A particle in a wavy disc with the harmonics 3 and 6

A hard wall follows (0.6ρ cos t, ρ sin t), with ρ = 1 + 0.15 cos 3t − 0.02 cos 6t. Bound the lowest eigenvalue λ of the continuum −∇² inside.

Bounds, including those on the sums u and v, are rounded outwards (lower ones down, upper ones up). Percentages come from the printed bounds.

The area is 0.60687π, so Faber–Krahn gives λ ≥ 9.529. In polar coordinates, these two sums solve −∇²ψ = k²ψ exactly, for k = 3.29 and 3.45:

u = J₀(3.29r) + 0.22 J₁(3.29r) cos θ − 0.7 J₂(3.29r) cos 2θ + 0.7 J₃(3.29r) cos 3θ − 0.52 J₄(3.29r) cos 4θ − 0.18 J₅(3.29r) cos 5θ − 8.1 J₆(3.29r) cos 6θ
v = J₀(3.45r) + 0.25 J₁(3.45r) cos θ − 0.61 J₂(3.45r) cos 2θ + 0.67 J₃(3.45r) cos 3θ − 0.54 J₄(3.45r) cos 4θ − 0.08 J₅(3.45r) cos 5θ − 6 J₆(3.45r) cos 6θ

Along the part of the wall that symmetry doesn't repeat, with each term rounded to four decimals and left out if that gives zero:

t | r, θ | u on the wall | v on the wall
0° | 0.678, 0.0° | 0.0934 + 0.1213 − 0.2807 + 0.1174 − 0.0260 − 0.0021 − 0.0181 = 0.0052 | 0.0346 + 0.1331 − 0.2567 + 0.1253 − 0.0318 − 0.0012 − 0.0175 = −0.0142
15° | 0.702, 24.1° | 0.0503 + 0.1081 − 0.1942 + 0.0389 + 0.0032 + 0.0012 + 0.0179 = 0.0254 | −0.0089 + 0.1176 − 0.1769 + 0.0414 + 0.0039 + 0.0007 + 0.0173 = −0.0049
30° | 0.736, 43.9° | −0.0078 + 0.0818 − 0.0117 − 0.0939 + 0.0343 + 0.0023 + 0.0033 = 0.0083 | −0.0669 + 0.0878 − 0.0106 − 0.0997 + 0.0417 + 0.0013 + 0.0032 = −0.0432
45° | 0.737, 59.0° | −0.0106 + 0.0583 + 0.1433 − 0.1417 + 0.0193 − 0.0013 − 0.0288 = 0.0385 | −0.0696 + 0.0625 + 0.1297 − 0.1503 + 0.0235 − 0.0007 − 0.0277 = −0.0326
60° | 0.761, 70.9° | −0.0497 + 0.0357 + 0.2455 − 0.1279 − 0.0090 − 0.0035 − 0.0144 = 0.0767 | −0.1082 + 0.0380 + 0.2213 − 0.1353 − 0.0110 − 0.0019 − 0.0138 = −0.0109
75° | 0.875, 80.9° | −0.2157 + 0.0134 + 0.3205 − 0.0924 − 0.0485 − 0.0046 + 0.0425 = 0.0152 | −0.2658 + 0.0132 + 0.2817 − 0.0962 − 0.0583 − 0.0025 + 0.0406 = −0.0873
90° | 1.020, 90.0° | −0.3560 + 0.3316 − 0.0949 + 0.1661 = 0.0468 | −0.3827 + 0.2783 − 0.1120 + 0.1568 = −0.0596
105° | 1.082, 99.1° | −0.3876 − 0.0039 + 0.2996 + 0.1270 − 0.0893 + 0.0111 + 0.1294 = 0.0863 | −0.4008 − 0.0016 + 0.2446 + 0.1271 − 0.1043 + 0.0059 + 0.1215 = −0.0076
120° | 1.036, 109.1° | −0.3656 − 0.0127 + 0.2580 + 0.2206 − 0.0232 + 0.0130 − 0.0749 = 0.0152 | −0.3890 − 0.0087 + 0.2151 + 0.2231 − 0.0273 + 0.0069 − 0.0706 = −0.0505
135° | 0.912, 121.0° | −0.2603 − 0.0383 + 0.1601 + 0.2162 + 0.0383 + 0.0033 − 0.0919 = 0.0274 | −0.3057 − 0.0363 + 0.1393 + 0.2237 + 0.0458 + 0.0018 − 0.0876 = −0.0190
150° | 0.736, 136.1° | −0.0078 − 0.0818 − 0.0117 + 0.0939 + 0.0343 − 0.0023 + 0.0033 = 0.0279 | −0.0669 − 0.0878 − 0.0106 + 0.0997 + 0.0417 − 0.0013 + 0.0032 = −0.0220
165° | 0.567, 155.9° | 0.3012 − 0.1169 − 0.1505 − 0.0232 + 0.0015 − 0.0005 + 0.0053 = 0.0169 | 0.2484 − 0.1322 − 0.1397 − 0.0250 + 0.0019 − 0.0003 + 0.0052 = −0.0417
180° | 0.498, 180.0° | 0.4334 − 0.1261 − 0.1866 − 0.0541 − 0.0085 + 0.0005 − 0.0031 = 0.0555 | 0.3875 − 0.1447 − 0.1746 − 0.0587 − 0.0106 + 0.0003 − 0.0030 = −0.0038

A fine grid with a bound on the second derivative proves u ≥ 0.0050 and v ≤ −0.0035 on the whole wall. As v(0) = 1, a nodal domain of v lies inside, so λ ≤ 3.45² = 11.9025. If u were negative somewhere inside, that nodal domain would have the level 3.29², and so by Faber–Krahn an area of at least 0.5342π. For r ≤ 0.3, |Jₘ(x)| ≤ (x/2)ᵐ/m! gives u ≥ J₀(0.987) − 0.210 > 0. The remaining area 0.51687π is too small. So u is positive, and by Barta λ ≥ 3.29² = 10.8241. Linear programs for the coefficients, which must leave a margin for the gaps in the grid, give:

highest order | lower | upper | gap/upper | time
0 | 4.93 | none found | – | 0.2 s
1 | 5.3 | 16.4 | 68% | 0.3 s
2 | 8.9 | 13.8 | 36% | 0.3 s
4 | 10.4 | 12.3 | 15% | 0.4 s
7 | 10.95 | 11.81 | 7.3% | 0.6 s
11 | 11.14 | 11.60 | 4.0% | 1.0 s
17 | 11.27 | 11.47 | 1.7% | 1.3 s

The best lower bound, 11.27, beats Faber–Krahn by 18%.